A particle in a polyomino of 13 squares

· · A · ·
B C D E ·
F G H I J
K L · · ·
M · · · ·

A to M are unit squares. Bound the lowest eigenvalue λ of the continuum −∇² in the lettered region, with ψ = 0 on its walls. How is the kinetic energy shared between the directions?

Bounds, including the ranges in percent, are rounded outwards (lower ones down, upper ones up). Gaps and those ranges come from the printed bounds.

Enlarging the region lowers λ, so the enclosing 5×5 box gives λ ≥ π²(1/25 + 1/25) ≥ 0.7895. Rounding it into a disc of the same area 13 also lowers it (Faber–Krahn), so λ ≥ 2.4048²π/13 ≥ 1.397. Along a wall-to-wall chord of length ℓ, the kinetic energy is at least π²/ℓ² per unit probability. Summed over the axis-parallel chords through a point, 1/ℓ² is 1/25 + 1/16 = 41/400 in F; 1/16 + 1/16 = 1/8 in B; 1/25 + 1/9 = 34/225 in G and H; 1/16 + 1/9 = 25/144 in C and D; 1/25 + 1/4 = 29/100 in I; 1/16 + 1/4 = 5/16 in E and K; and no less in A, J, L and M. So λ ≥ 41π²/400 ≥ 1.011.

The inscribed 4×2 rectangle BCDEFGHI gives λ ≤ 5π²/16 ≤ 3.085. A better trial state mixes the normalized ground states of three rectangles, each extended by zero: u₁ on BCDEFGHI (4×2, level 3.085), u₂ on BCFGKL (2×3, level 3.565) and u₃ on ADH (1×3, level 10.97). Where they overlap, (∫uᵢuⱼ, ∫∇uᵢ·∇uⱼ) is (0.486, 0.834) for u₁u₂; (0.469, 0.805) for u₁u₃. These are rounded to the safe side, and ψ = 10u₁ + 6u₂ + u₃ has ∫ψ² ≥ 204.7 and ∫|∇ψ|² ≤ 563.99, so λ ≤ 2.756.

Hersch's method gives each shared edge its own number p, and adds p∫ψ² over that edge to the energy on one side and −p∫ψ² on the other, which changes nothing in total. Each square then separates into intervals with these Robin coefficients at their ends (∞ at walls), and λ is at least the lowest square's level. The table gives each interval's two coefficients and its ground state, with rounded constants and coordinates measured within the square, and adds up the exact levels, each rounded down.

square | x ends: ground state | y ends: ground state | level ≥
A | (∞, ∞): sin(πx) | (−2.78, ∞): sinh(2.76(1−y)) | 9.869 − 7.605 = 2.264
B | (∞, −0.66): sin(0.976x) | (−0.52, ∞): sin(1.14(1−y)) | 0.953 + 1.309 = 2.262
C | (0.66, −0.14): cos(0.603x − 0.83) | (−0.27, ∞): sin(1.38(1−y)) | 0.363 + 1.896 = 2.259
D | (0.14, 1.11): cos(0.986x − 0.14) | (−0.06, 2.78): sin(1.13(1−y) + 0.39) | 0.971 + 1.279 = 2.250
E | (−1.11, ∞): sinh(0.581(1−x)) | (0.06, ∞): sin(1.61(1−y)) | −0.338 + 2.585 = 2.247
F | (∞, −0.55): sin(1.11x) | (0.59, 0.52): cos(1.01y − 0.53) | 1.234 + 1.013 = 2.247
G | (0.55, 0.63): cos(1.04x − 0.49) | (1.22, 0.27): cos(1.09y − 0.84) | 1.071 + 1.180 = 2.251
H | (−0.63, 0.77): sinh(0.574(1−x) + 0.96) | (∞, 0.06): sin(1.61y) | −0.331 + 2.585 = 2.254
I | (−0.77, 2.78): sinh(0.280(1−x) + 0.10) | (∞, −0.06): sin(1.53y) | −0.079 + 2.345 = 2.266
J | (−2.78, ∞): sinh(2.76(1−x)) | (∞, ∞): sin(πy) | −7.605 + 9.869 = 2.264
K | (∞, −0.25): sin(1.39x) | (2.78, −0.59): sin(0.561y + 0.20) | 1.941 + 0.314 = 2.255
L | (0.25, ∞): sin(1.72(1−x)) | (∞, −1.22): sinh(0.831y) | 2.942 − 0.690 = 2.252
M | (∞, ∞): sin(πx) | (∞, −2.78): sinh(2.76y) | 9.869 − 7.605 = 2.264

Hence λ ≥ 2.247, set by E and F. Subdividing tightens this. Each row below uses the optimal p on its grid for the lower bound, and Rayleigh–Ritz with piecewise biquadratic functions for the upper one. Graded parts grow as 1:3:5:… from both ends.

parts per side | numbers p | functions | lower | upper | gap/upper | time
1 | 16 | 33 | 2.254 | 2.464 | 8.5% | 7 ms
2 equal | 84 | 169 | 2.329 | 2.440 | 4.5% | 20 ms
4 equal | 376 | 753 | 2.379 | 2.431 | 2.1% | 40 ms
8 equal | 1584 | 3169 | 2.404 | 2.427 | 0.95% | 0.1 s
8 graded | 1584 | 3169 | 2.413 | 2.425 | 0.49% | 0.1 s
16 graded | 6496 | 12993 | 2.4212 | 2.4245 | 0.14% | 0.6 s

The certificate's 2.247 closes 83% of the gap between Faber–Krahn's 1.397 and the upper bound 2.4245.

Let T be the ground state's kinetic energy along the x axis. Multiplying that term by t is the same as dividing lengths along the axis by √t, and the new level is at most 2.4245 + (t − 1)T.

t | lower | upper | hence
0.25 | 1.4706 | 1.4736 | T ≤ 1.28
0.64 | 2.0454 | 2.0503 | T ≤ 1.06
0.81 | 2.2334 | 2.2388 | T ≤ 1.01
1.21 | 2.6034 | 2.6093 | T ≥ 0.851
1.44 | 2.7885 | 2.7945 | T ≥ 0.827
4 | 4.4329 | 4.4403 | T ≥ 0.669

With 2.4212 ≤ λ ≤ 2.4245, T is 35% to 42% of λ along x (the best trial state has 38.1%).